Bound states of a network with four attractive vertices and three leads

The wires are AC, BE, CF, DF of length 1; AB, CD, CE of length 2. Half-infinite leads start at A and E (two of them). A continuous ψ has the energy ∫ψ′² + Σαψ(vertex)², with α = −2 at B, C and F; α = −1 at D; α = 0 at A and E. Count the levels λ = −κ² below the continuum, and bound them.

Bounds on λ and κ are rounded outwards (lower ones down, upper ones up), and for the supersolution κ coth κℓ is rounded down and κ/sinh κℓ up. Percentages and factors come from the printed bounds, and are rounded up.

For given vertex values, named after the vertices, the least energy is approached with ψ linear on the wires and nearly constant on the leads:

3A²/2 − B²/2 + C² + D²/2 + 3E²/2 − AB − 2AC − 2BE − CD − CE − 2CF − 2DF
= (3/2)(A − B/3 − 2C/3)² − (2/3)(B + C/2 + 3E/2)² + 3E² + (1/2)(C − D − 2F)² − 2(F + D)² + 2D².

With two negative squares, there are exactly two negative levels.

Cutting every wire at its midpoint lowers all levels, and forcing ψ = 0 at a vertex's neighbours raises the lowest. Either way, each attractive vertex is left at the centre of a star, whose κ solves one equation.

vertex | cut star | pinned star
B | κ[tanh(κ/2) + tanh(κ)] = 2, κ ≤ 1.362 | κ[coth(κ) + coth(2κ)] = 2, κ ≥ 0.742
C | κ[2 tanh(κ/2) + 2 tanh(κ)] = 2, κ ≤ 0.888 | unbound: Σ1/ℓ = 3 ≥ 2
D | κ[tanh(κ/2) + tanh(κ)] = 1, κ ≤ 0.888 | unbound: Σ1/ℓ = 3/2 ≥ 1
F | κ[2 tanh(κ/2)] = 2, κ ≤ 1.544 | unbound: Σ1/ℓ = 2 ≥ 2

So −2.39 ≤ λ₁ ≤ −0.550.

For given vertex values, the least energy plus κ²∫ψ² is a quadratic form. Its matrix Q has the diagonal α + κ×(leads) + Σκ coth κℓ and the off-diagonals −κ/sinh κℓ. At κ = 1.12, (κ coth κℓ, κ/sinh κℓ) is (1.386, 0.818) for ℓ = 1; (1.145, 0.242) for ℓ = 2. Rounded down and applied to (5, 6, 18, 31, 2, 52), Q gives

A: 3.651×5 − 0.242×6 − 0.818×18 = 2.079
B: 0.531×6 − 0.242×5 − 0.818×2 = 0.34
C: 3.062×18 − 0.818×(5 + 52) − 0.242×(31 + 2) = 0.504
D: 1.531×31 − 0.242×18 − 0.818×52 = 0.569
E: 4.771×2 − 0.818×6 − 0.242×18 = 0.278
F: 0.772×52 − 0.818×(18 + 31) = 0.062

Such a positive vector with no negative row (a supersolution) makes Q positive semidefinite, so λ₁ ≥ −1.2544. In general Q has one negative pivot for each level below −κ². Take the pivots from A to F.

At κ = 1.114 they are 3.64, 0.507, 2.86, 1.50, 3.39, 0.00076, and at 1.113 the negative one is F's −0.0021, so −1.2410 ≤ λ₁ ≤ −1.2387.
At κ = 0.91 they are 3.13, 0.192, 2.16, 1.18, −0.174, 0.074, and at 0.909 the negative ones are E's −0.21 and F's −0.059, so −0.8281 ≤ λ₂ ≤ −0.8262.

Against those upper bounds, κ² of the deepest cut stars overstates the binding energies by at most 93% and a factor of 2.3, and the supersolution, with κ set just above the numerical ground state's, overstates the first by at most 1.3%.

With R the inverse of the zero-energy form's matrix, changing one α by −1/Rᵥᵥ makes that form singular, and a level passes through zero.

vertex | α | Rᵥᵥ | the count becomes
A | 0 | 17/24 | 3 for α < −24/17 ≈ −1.41
B | −2 | −5/8 | 1 for α ≥ −2/5
C | −2 | 1/2 | 3 for α < −4
D | −1 | 1/2 | 3 for α < −3
E | 0 | 1/3 | 3 for α < −3
F | −2 | 0 | 2 for every α